Three lower bounds compared for a hindered plane rotor

(a) A plane rotor has H = −d²/dθ² + V with V = (1/10) cos θ + (1/20) cos 2θ + (1/10) cos 3θ, on 2π-periodic functions and in units of its rotational constant. E₀ is its lowest energy. Bound E₀ by a solvable potential, by a factorization and by Temple's inequality.
(b) As in (a), with V = (1/5) cos θ + (1/20) cos 2θ + (1/10) cos 3θ.

Bounds are rounded outwards (lower ones down, upper ones up), and energy variances are rounded up. Gaps, percentages and ratios of misses come from the rounded numbers as printed.

(a) The ground state has no node, so work among states even in θ. With c = cos θ ∈ [−1, 1], V = 2c³/5 + c²/10 − c/5 − 1/20.

Without V, level n is n². Since
  V + 3/20 = 2c³/5 + c²/10 − c/5 + 1/10 = (c + 1)[(2/5)(c − 3/8)² + 7/160] ≥ 0
min–max gives E₀ ≥ −3/20.

For real W(θ), integrating ‖ψ′ + Wψ‖² by parts gives H = A†A + U, with A = d/dθ + W and U = V + W′ − W². As A†A ≥ 0, E₀ ≥ inf U, and a number lies under U if the difference can be written with no negative term. With W = ac² sin θ, U = a²c⁶ − a²c⁴ + (3a + 2/5)c³ + c²/10 − (2a + 1/5)c − 1/20, and inf U is largest near a = −0.100. For W = −(c²/10) sin θ,
  W′ = c/5 − 3c³/10 and W² = c⁴/100 − c⁶/100
  U = c⁶/100 − c⁴/100 + c³/10 + c²/10 − 1/20
  U + 1/20 = c⁶/100 − c⁴/100 + c³/10 + c²/10 = c²(c + 1)[(c + 1)[(1/100)(c − 1)² + 1/100] + 2/25] ≥ 0
so E₀ ≥ −1/20 = −0.05.

Let E₁ be the next level in this sector. Without V, level n is n². Since
  V + 3/20 = 2c³/5 + c²/10 − c/5 + 1/10 = (c + 1)[(2/5)(c − 3/8)² + 7/160] ≥ 0
min–max gives E₁ ≥ 1 − 3/20 = 17/20 > 4/5. If E₁ ≥ ρ, then (H − E₀)(H − ρ) ≥ 0, so a state of mean energy η < ρ and variance σ² gives Temple's bounds η − σ²/(ρ − η) ≤ E₀ ≤ η.

For ψ = 1 − c/6, Hψ = −c⁴/15 + 23c³/60 + 2c²/15 − 43c/120 − 1/20. Averaging over the normalized measure, ⟨cⁿ⁺²⟩/⟨cⁿ⟩ = (n + 1)/(n + 2) and odd moments vanish, so ⟨c²⟩ = 1/2, ⟨c⁴⟩ = 3/8, ⟨c⁶⟩ = 5/16 and ⟨c⁸⟩ = 35/128. Then
  ‖ψ‖² = ⟨c²/36 − c/3 + 1⟩ = 1/72 + 1 = 73/72
  (ψ, Hψ) = ⟨c⁵/90 − 47c⁴/360 + 13c³/36 + 139c²/720 − 7c/20 − 1/20⟩ = −47/960 + 139/1440 − 1/20 = −7/2880
  ‖Hψ‖² = ⟨c⁸/225 − 23c⁷/450 + 31c⁶/240 + 3c⁵/20 − 901c⁴/3600 − 241c³/1800 + 1657c²/14400 + 43c/1200 + 1/400⟩ = 7/5760 + 31/768 − 901/9600 + 1657/28800 + 1/400 = 149/19200
so η = (−7/2880)/(73/72) = −7/2920 and σ² = (149/19200)/(73/72) − (7/2920)² < 0.00765. Thus E₀ ≥ −7/2920 − 0.00765/(4/5 + 7/2920) > −0.0120.

So −0.0120 ≤ E₀ ≤ −0.0023, a gap of 6.7% of the zero-point energy (0.144). Numerically (uncertified) E₀ ≈ −0.00558. On the same scale the lower bounds −0.1500, −0.0500 and −0.0120 miss it by 100%, 31% and 4.5%, and the upper by 2.3%. Here Temple's inequality comes 0.04442/0.00642 ≈ 6.9 times closer than the factorization.

(b) With c = cos θ ∈ [−1, 1], V = 2c³/5 + c²/10 − c/10 − 1/20.

Without V, level n is n². Since
  V + 1/4 = 2c³/5 + c²/10 − c/10 + 1/5 = (c + 1)[(2/5)(c − 3/8)² + 23/160] ≥ 0
min–max gives E₀ ≥ −1/4.

With W = (bc² + a) sin θ, U = b²c⁶ + (2ab − b²)c⁴ + (3b + 2/5)c³ + (a² − 2ab + 1/10)c² + (a − 2b − 1/10)c − a² − 1/20, and inf U is largest near a = −0.0910 and b = −0.100. For W = (−c²/10 − 1/10) sin θ,
  W′ = c/10 − 3c³/10 and W² = −c⁶/100 − c⁴/100 + c²/100 + 1/100
  U = c⁶/100 + c⁴/100 + c³/10 + 9c²/100 − 3/50
  U + 3/50 = c⁶/100 + c⁴/100 + c³/10 + 9c²/100 = c²(c + 1)[(c + 1)[(1/100)(c − 1)² + 3/100] + 1/25] + c²/100 ≥ 0
so E₀ ≥ −3/50 = −0.06.

Without V, level n is n². Since
  V + 1/4 = 2c³/5 + c²/10 − c/10 + 1/5 = (c + 1)[(2/5)(c − 3/8)² + 23/160] ≥ 0
min–max gives E₁ ≥ 1 − 1/4 = 3/4.

For ψ = 1 − c/6, Hψ = −c⁴/15 + 23c³/60 + 7c²/60 − 31c/120 − 1/20. Averaging over the normalized measure, ⟨cⁿ⁺²⟩/⟨cⁿ⟩ = (n + 1)/(n + 2) and odd moments vanish, so ⟨c²⟩ = 1/2, ⟨c⁴⟩ = 3/8, ⟨c⁶⟩ = 5/16 and ⟨c⁸⟩ = 35/128. Then
  ‖ψ‖² = ⟨c²/36 − c/3 + 1⟩ = 1/72 + 1 = 73/72
  (ψ, Hψ) = ⟨c⁵/90 − 47c⁴/360 + 131c³/360 + 23c²/144 − c/4 − 1/20⟩ = −47/960 + 23/288 − 1/20 = −11/576
  ‖Hψ‖² = ⟨c⁸/225 − 23c⁷/450 + 473c⁶/3600 + 223c⁵/1800 − 8c⁴/45 − 71c³/720 + 793c²/14400 + 31c/1200 + 1/400⟩ = 7/5760 + 473/11520 − 1/15 + 793/28800 + 1/400 = 13/2304
so η = (−11/576)/(73/72) = −11/584 and σ² = (13/2304)/(73/72) − (11/584)² < 0.00522. Thus E₀ ≥ −11/584 − 0.00522/(3/4 + 11/584) > −0.0257.

So −0.0257 ≤ E₀ ≤ −0.0188, a gap of 3.0% of the zero-point energy (0.230). Numerically (uncertified) E₀ ≈ −0.01970. On the same scale the lower bounds −0.2500, −0.0600 and −0.0257 miss it by 100%, 18% and 2.6%, and the upper by 0.39%. Here Temple's inequality comes 0.0403/0.006 ≈ 6.7 times closer than the factorization.